First stop band for sound in a laminate of three layers

Longitudinal waves cross an infinite laminate of period 1, obeying −(p u′)′ = λ w u with λ = (2πν)². Its layers have thicknesses d = 0.6, 0.2 and 0.2, moduli p = 1, 4 and 50, and densities w = 5, 2 and 8. Bound the frequencies ν₁ and ν₂ at the edges of the first gap.

Bounds are rounded outwards (lower ones down, upper ones up). Percentages come from the printed numbers, and those after “at least” are rounded down.

The edges are the two lowest antiperiodic eigenvalues λⱼ = 1/xⱼ, and by Hadamard's theorem the period's transfer matrix has (2 + tr T)/4 = Π(1 − λxⱼ). A layer with r = d/p, m = wd and φ² = λrm multiplies (u, pu′) by [[cos φ, r sin φ/φ], [−λm sin φ/φ, cos φ]]. The running product T is a power series with exact rational coefficients, shown here cut short and rounded:

through layer | r | m | T₁₁ | T₁₂ | T₂₁ | T₂₂
1 | 0.6 | 3 | 1 − 0.9λ + 0.135λ² | 0.6 − 0.18λ | −3λ + 0.9λ² | 1 − 0.9λ + 0.135λ²
2 | 0.05 | 0.4 | 1 − 1.06λ + 0.18952λ² | 0.65 − 0.23117λ | −3.4λ + 1.2913λ² | 1 − 1.15λ + 0.21682λ²
3 | 0.004 | 1.6 | 1 − 1.0768λ + 0.19809λ² | 0.654 − 0.23785λ | −5λ + 2.9999λ² | 1 − 2.1932λ + 0.59147λ²

The full, unrounded product has
(2 + tr T)/4 ≈ 1 − 0.8175 λ + 0.1973911 λ² − 0.01799826 λ³ + 0.0008508672 λ⁴ − 2.451476×10⁻⁵ λ⁵ + …

The xⱼ are the Green's operator's eigenvalues, all positive, and Newton's identities give its traces sₙ = Σ xⱼⁿ:
s₁ = Σr Σm/4 = 0.654×5/4 = 0.8175
s₂ ≈ 0.8175 s₁ − 0.1973911 × 2 ≈ 0.2735241
s₃ ≈ 0.8175 s₂ − 0.1973911 s₁ + 0.01799826 × 3 ≈ 0.1162335
s₄ ≈ 0.8175 s₃ − 0.1973911 s₂ + 0.01799826 s₁ − 0.0008508672 × 4 ≈ 0.05233977
s₅ ≈ 0.8175 s₄ − 0.1973911 s₃ + 0.01799826 s₂ − 0.0008508672 s₁ + 2.451476×10⁻⁵ × 5 ≈ 0.02419425

Since x₁ ≤ s₁, ν₁ ≥ 0.176 (Lyapunov, Krein). The ratio sₙ/sₙ₋₁ bounds x₁ from below, being a weighted mean of the xⱼ. Likewise the roots of (s₃ − xs₂)(s₅ − xs₄) = (s₄ − xs₃)² are Ritz values, and bound x₁ and x₂ from below. From these s₂ to s₅, x² − 0.662656x + 0.0902410 ≈ 0, so x₁ ≥ 0.47110 and x₂ ≥ 0.191. Each leaves less of s₅ for the other: x₁⁵ + x₂⁵ ≤ s₅, with x₂ ≤ x₁, gives x₁ ≤ 0.47406 and x₂ ≤ 0.251. The exact traces confirm all four. Without rounding, in terms of ν = 1/(2π√x), and ending at other traces, against a true gap of about 0.11021 (uncertified, from the roots of 2 + tr T):

last trace | ν₁ | ν₂ | share of the gap proved
1 | ≥ 0.176 | ≥ 0.248 | none
2 | [0.220, 0.276] | ≥ 0.261 | none
3 | [0.227, 0.245] | ≥ 0.272 | 24.5%
4 | [0.2301, 0.2355] | [0.287, 0.539] | 46.7%
5 | [0.23116, 0.23188] | [0.317, 0.364] | 77.2%
6 | [0.231359, 0.231419] | [0.3359, 0.3449] | 94.8%
7 | [0.2313772, 0.2313819] | [0.3405, 0.3422] | 99.0%
8 | [0.2313786, 0.2313791] | [0.34140, 0.34168] | 99.8%
9 | [0.2313787, 0.2313788] | [0.341552, 0.341602] | 99.97%

Nine traces take 31 ms and forbid 0.2313788 < ν < 0.341552, a band 38% as wide as its central frequency. By their upper bounds, the two edges supply at least 57% and 26% of s₁, and 91% and 8.7% of s₃. The travel time is Σ√(rm) ≈ 1.34 + 0.141 + 0.0800, so Bragg's condition gives ν ≈ 0.320, inside the gap.